Onsager's bound for 90 line charges in a round harmonic trap

90 classical line charges (or point vortices) move in a plane: 40 of kind A (charge q = 1, stiffness s = 1) and 50 of kind B (charge q = 1, stiffness s = 8). A pair at distance r has the energy −qq′ ln r, and the trap gives each particle qsρ²/2, where ρ is its distance from the centre. Enclose the lowest energy E₀.

Bounds are rounded outwards (lower ones down, upper ones up). Percentage gaps come from the printed bounds.

Onsager's idea is to smear each charge over a disc of radius a. By Newton's theorem that can only lower the repulsions, and it adds the self-energy q²(1/8 − ½ ln a). The result is a charged fluid, whose energy is convex in its density, so it can't lie below the fluid's equilibrium.

The fluid. A layer that encloses the charge y balances at ρ² = y/s, and adds (y/2)(1 − ln(y/s)) per unit charge, whose integral is y²(3/8 − ¼ ln(y/s)). Stiffer kinds lie inside, with empty gaps between them.
kind | y | ρ | energy
B | 0 to 50 | 0 to 2.5 | −207.863
A | 50 to 90 | 7.071 to 9.487 | −4567.100
The total is −4774.963.

Smearing also raises a particle's trap energy by (1/4)qsa². The two costs are least at a² = q/s, when the disc has the fluid's density, and then total q²(3/8 − ½ ln a). The table uses the unrounded a.
kind | a | cost each | cost in all
A | 1 | 0.375 | 15.000
B | 0.3536 | 0.89486 | 44.743
Subtracting 59.743 gives E₀ ≥ −4834.71.

The best of 300 numerical descents gives −4834.71 ≤ E₀ ≤ −4833.46. Its particles lie at these ρ:
kind | fluid | crystal | 2a | median distance to the nearest particle of any kind
A | 7.07–9.49 | 20 at 7.82, 20 at 8.82 | 2.00 | 1.65
B | 0.00–2.50 | 4 at 0.43–0.45, 10 at 0.97–1.09, 15 at 1.59–1.69, 21 at 2.18–2.22 | 0.71 | 0.62

Overlapping discs account for 11.4% of the gap (uncertified, from unrounded values): 40 AA pairs within 2.00, the closest at 1.65 (8.5%) and 93 BB pairs within 0.71, the closest at 0.60 (2.9%). The rest is the smeared crystal's energy above the fluid's. Relative to Σq² = 90, the gap is 1.4%. Other shapes, each at its best size, do no better:
smearing | lower bound | gap
hollow rings | −4839.06 | 6.2%
Gaussian clouds | −4836.45 | 3.3%
discs of one radius, 0.452 | −4844.5 | 12%